An off-centre donor in a parabolic well and a perpendicular magnetic field

The confinement has ω_z = 2, and B = 3 lies along z. In effective atomic units and without spin, H = ½(p + A)² + 2(z − 1)² − 1/r, with A = (−1.5y, 1.5x, 0). Enclose E, the lowest level with L_z = m = −3, in the 3D continuum.

Bounds, including intermediate ones, are rounded outwards (lower ones down, upper ones up). Gaps and percentages come from the printed numbers.

In this sector H = H₀ − 1/r with H₀ = ½p² + 1.125ρ² + 2z² − 4z − 2.5, where ρ² = x² + y². Its transverse frequency is 1.5. Its spectrum in the sector starts at E₀ = 4·1.5 + 0.5·2 − 4.5 = 2.5.

Dropping the harmonic terms leaves the Coulomb level n = 4, so E ≥ −1/32 − 4.5. By the diamagnetic inequality, 0.235(p + A)² − 1/r ≥ −0.5/0.47. The rest of H is at least 1.5230, so E ≥ 0.4591. The tangent 1.125ρ² ≥ 4.4237 − 4.34875/ρ² turns |m| = 3 into 0.55 and n into 1.55, so dropping the well in z, E ≥ −0.2845. Giving 0.046p² to the attraction puts its level n = 4 at −0.03125/0.092. Then H₀ − 0.046p² starts at 7·√0.908 − 4.5 ≥ 2.1702. Together, E ≥ 1.8305. From above, the trial function r³ e^(−λr) with nℓ = 4f has ⟨H⟩ = 0.5λ² − 0.25λ − 2.5 + 27.5/λ², and λ = 2.8 gives E ≤ 4.2277.

To prove E ≥ ε, show that H − ε has no negative eigenvalue. For a share t of the kinetic energy, write H − ε = [t(p² + λ²)/2 − 1/r] + W. The bracket is diagonal in the Sturmians, which are Coulomb functions with the common exponent λ and ⟨1/r⟩ = 1. Its entries are tλn − 1, with n = radial nodes + ℓ + 1, so only the first few are negative. If W ≥ 0, then W ≥ WP(PWP)⁻¹PW for any projector P (Aronszajn), and with P on a few Sturmians that leaves a finite matrix. For one function φ, with w = ⟨s, Wφ⟩ on each Sturmian s, the determinant changes sign, so that one negative eigenvalue is lifted, if ⟨φ, Wφ⟩ + Σw²/(tλn − 1) < 0. Sturmians left out of a table have w = 0.

Take t = 0.062, λ = 3.5 and ε = 1.899. Then H₀ − 0.031p² starts at 7·√0.938 − 4.5 ≥ 2.2795. That is at least ε + tλ²/2 = 2.27875, so W ≥ 0. For the single Sturmian φ with nℓ = 4f,
  Wφ = [13.132/r − 10.524 + 1.125ρ² + 2z² − 4z]φ.
The table has each operator's element between s and φ at λ = 1. By scaling, w is their sum with the weights −10.524/3.5 ≈ −3.00686, 1.125/3.5³ ≈ 0.0262391, 2/3.5³ ≈ 0.0466472 and −4/3.5² ≈ −0.326531, plus 13.132 for s = φ.
s (nℓ) | overlap | ρ² | z² | z | w | tλn − 1 | w²/(tλn − 1)
4f | 4 | 80 | 10 | 0 | 3.6702 | −0.132 | −102.05
5f | −√2 | −60√2 | −15√2/2 | 0 | 1.5311 | 0.085 | 27.580
5g | 0 | 0 | 0 | 5√2 | −2.3089 | 0.085 | 62.718
6f | 0 | 40 | 5 | 0 | 1.2828 | 0.302 | 5.4489
6g | 0 | 0 | 0 | −√5 | 0.73015 | 0.302 | 1.7653
6h | 0 | −8√5 | 8√5 | 0 | 0.36507 | 0.302 | 0.44131
7f | 0 | −4√30/3 | −√30/6 | 0 | −0.23421 | 0.519 | 0.10569
7h | 0 | 4√15/3 | −4√15/3 | 0 | −0.10539 | 0.519 | 0.0214
The last column and ⟨φ, Wφ⟩ = 3.6702 add up to −0.30 < 0. That lifts the bracket's only negative entry, so E ≥ 1.899.

Now P takes all Sturmians with n ≤ N. The upper bound is Rayleigh–Ritz's in the same shells, with its own λ, and both are checked in interval arithmetic.
N | functions | λ | t | lower | upper | gap/binding | seconds, given λ
4 | 1 | 3.5 | 0.062 | 1.89 | 4.3 | 4.4 | 0.01
5 | 3 | 3.5 | 0.0591 | 1.928 | 2.68 | 1.4 | 0.01
6 | 6 | 4 | 0.0487 | 1.937 | 2.18 | 0.44 | 0.02
8 | 15 | 4 | 0.04798 | 1.9461 | 1.978 | 0.058 | 0.02
10 | 28 | 4 | 0.04792 | 1.94686 | 1.9501 | 0.0059 | 0.04
13 | 55 | 6 | 0.0257 | 1.94686 | 1.947063 | 3.7e-4 | 0.05
17 | 105 | 8 | 0.01557 | 1.946988 | 1.9470124 | 4.4e-5 | 0.1
23 | 210 | 6 | 0.025 | 1.9470121886 | 1.9470121946 | 1.1e-8 | 0.08
The binding energy obeys 0.5529878054 ≤ E₀ − E ≤ 0.5529878114, and relative gaps use its lower end. The earlier lower bounds fall short of the best upper one by 1170% (free atom), 269% (diamagnetic inequality), 404% (tangent), 21% (shared kinetic energy) and 8.7% (one-function projection). For a host like CdTe (mass 0.1, permittivity 10) the energy unit is 27.2 meV, so this level lies about 15.0 meV below E₀ at 70.5 T.

Keeping only the lowest angular momenta, at N = 17 and the same λ, with t searched afresh:
max ℓ | its weight in ψ at N = 23 (uncertified) | lower | upper
3 | 0.45557 | 1.61 | 3.9
4 | 0.40948 | 1.75 | 2.42
5 | 0.12138 | 1.860 | 2.014
6 | 0.01327 | 1.9459 | 1.9498
7 | 2.7e-4 | 1.94669 | 1.94724

The best Ritz function's moments (uncertified), with the first trial's in brackets, are ⟨1/r⟩ ≈ 0.560 (0.700), ⟨ρ²⟩ ≈ 2.58 (2.55), ⟨z²⟩ ≈ 1.17 (0.319) and ⟨z⟩ ≈ 0.961 (0).

Varying B:
B | E₀ | binding at least | at most
1.05 | 1.525 | 0.37024 | 0.37025
2.1 | 2.05 | 0.48567 | 0.48570
3 | 2.5 | 0.55298 | 0.55299
4.2 | 3.1 | 0.62080 | 0.62085

The sector's lowest level of H + gz is concave in g, and its slope is the mean ⟨z⟩. So the chords between lower bounds at ±g and E ≤ 1.9470121946 enclose that mean.
g | lower at g | lower at −g | mean ≥ | ≤
1 | 2.7844980981 | 0.8619988093 | 0.83 | 1.09
0.1 | 2.0418408900 | 1.8497074021 | 0.948 | 0.974
0.01 | 1.9566064239 | 1.9373931924 | 0.9594 | 0.9620